Young-diagram inequalities for the SU(3) polyacene strip

For each n ∈ ℤ, the sites aₙ, bₙ, cₙ and dₙ have three states (colours), P swaps two sites, and

H = Σₙ [P(aₙ, cₙ) + P(bₙ, dₙ) + P(cₙ, aₙ₊₁) + P(dₙ, bₙ₊₁) + P(aₙ, bₙ)].

Bound the ground-state energy per cell, e, in exact rationals.

Bounds and percentage ranges are rounded outwards (lower ends down, upper ends up), but values after ≈ are rounded to the nearest. The gap and percentages come from the printed bounds.

Averaged over n, let x = ⟨P(aₙ, cₙ) + P(bₙ, dₙ) + P(cₙ, aₙ₊₁) + P(dₙ, bₙ₊₁)⟩/4 and y = ⟨P(aₙ, bₙ)⟩, so that e = 4x + y. A block here is two groups of sites, with one coupling inside each and one between them. The sum P(A) of all swaps in a group equals Σ(column − row) over the boxes of its Young diagram, which has at most three rows and is written by row lengths. The swaps across are P(A; B) = P(A ∪ B) − P(A) − P(B), and α⊗β → γ gives the diagrams of A, B and A ∪ B. A block's lowest level, averaged over its images under the lattice's symmetries, is a linear inequality on the means, and a linear program combines these.

Single bonds give x ≥ −1 and y ≥ −1, so e ≥ −4 − 1 = −5. Such blocks of three gain nothing in x and y alone.

Blocks of four sites:
- P(c₁, b₂, c₂; a₂) is least for [21]⊗[1] → [211], at −2 − 0 = −2, so 2x + y ≥ −2 (the last optimum had −3).
Then e = 2x + (2x + y) ≥ −2 − 2 = −4. An optimal point is x = −1, y = 0. Such blocks of five or six gain nothing in x and y alone.

Bring in the uncoupled p = ⟨P(aₙ, aₙ₊₁) + P(bₙ, bₙ₊₁)⟩/2, which must cancel in the end:
- P(a₁, c₁, b₂, c₂; a₂) is least for [22]⊗[1] → [221], at −2 − 0 = −2, tied with [31]⊗[1] → [311], so 2x + y + p ≥ −2.
- 2P(a₁, a₂; c₁) − P(a₁, a₂) is least for [11]⊗[1] → [111], at 2(−3 + 1) − (−1) = −3, tied with [2]⊗[1] → [21], so 4x − p ≥ −3.
Then e = (1/2)(2x + y) + (1/2)(2x + y + p) + (1/2)(4x − p) ≥ −1 − 1 − 3/2 = −7/2 = −3.5. An optimal point is x = −3/4, y = −1/2, p = 0.

All two-group blocks of up to six among seven consecutive sites (ordered a₁, b₁, c₁, d₁, a₂, …), with 10 unknowns, give e ≥ −24/7 ≈ −3.4286 from 6 inequalities, a separate certificate that is not printed. The uncoupled p was picked with hindsight, by trying subsets of the means in this program's certificate.

From above, take products of antisymmetrized blocks. A swap is −1 inside one, and between blocks its mean is the chance of equal colours. Periods of 1, 2 and 3 cells were searched.
- Single sites, repeated every cell: give colour 1 to a₁, d₁ and colour 2 to b₁, c₁. Then x = 0 and y = 0, so e ≤ 0.
- Pairs, repeated every two cells: antisymmetrize a₁c₁ in colours {1, 2}, b₁d₁ in colours {1, 3}, a₂c₂ in colours {1, 3} and b₂d₂ in colours {1, 2}. Then x = (−4×1 + 4×1/4)/8 = −3/8 and y = 1/4, so e ≤ −5/4 = −1.25.
- Up to three sites, repeated every three cells: antisymmetrize a₁b₁c₁ in a singlet, d₁a₂b₂ in a singlet, c₂a₃c₃ in a singlet and d₂b₃d₃ in a singlet. Then x = (−6×1 + 6×1/3)/12 = −1/3 and y = (−2×1 + 1/3)/3 = −5/9, so e ≤ −17/9 ≈ −1.8889.

Numerically, weighted clusters of 9 sites certify e ≥ −3.131 (0.4 s for the best cluster tried), and a matrix-product state of bond dimension 32 certifies e ≤ −2.755 (5 s). The gap between the rational bounds −24/7 (from all two-group blocks) and −17/9 is 1.54, about 35% of the best upper bound's depth below the infinite-temperature energy of 5/3. By the numerical bounds, the rational lower bound's own error is 19 to 44% of that gap.

The matrix-product state has x = −0.594, y = −0.381 and p = 0.255 (uncertified).

With coupling J on the y bonds, e = 4x + Jy. Leaving out the uncoupled pairs, the inequalities above give:

J | optimal x, y | e ≥
0 to 2 | −1, 0 | −4
2 to 4 | −1/2, −1 | −2 − J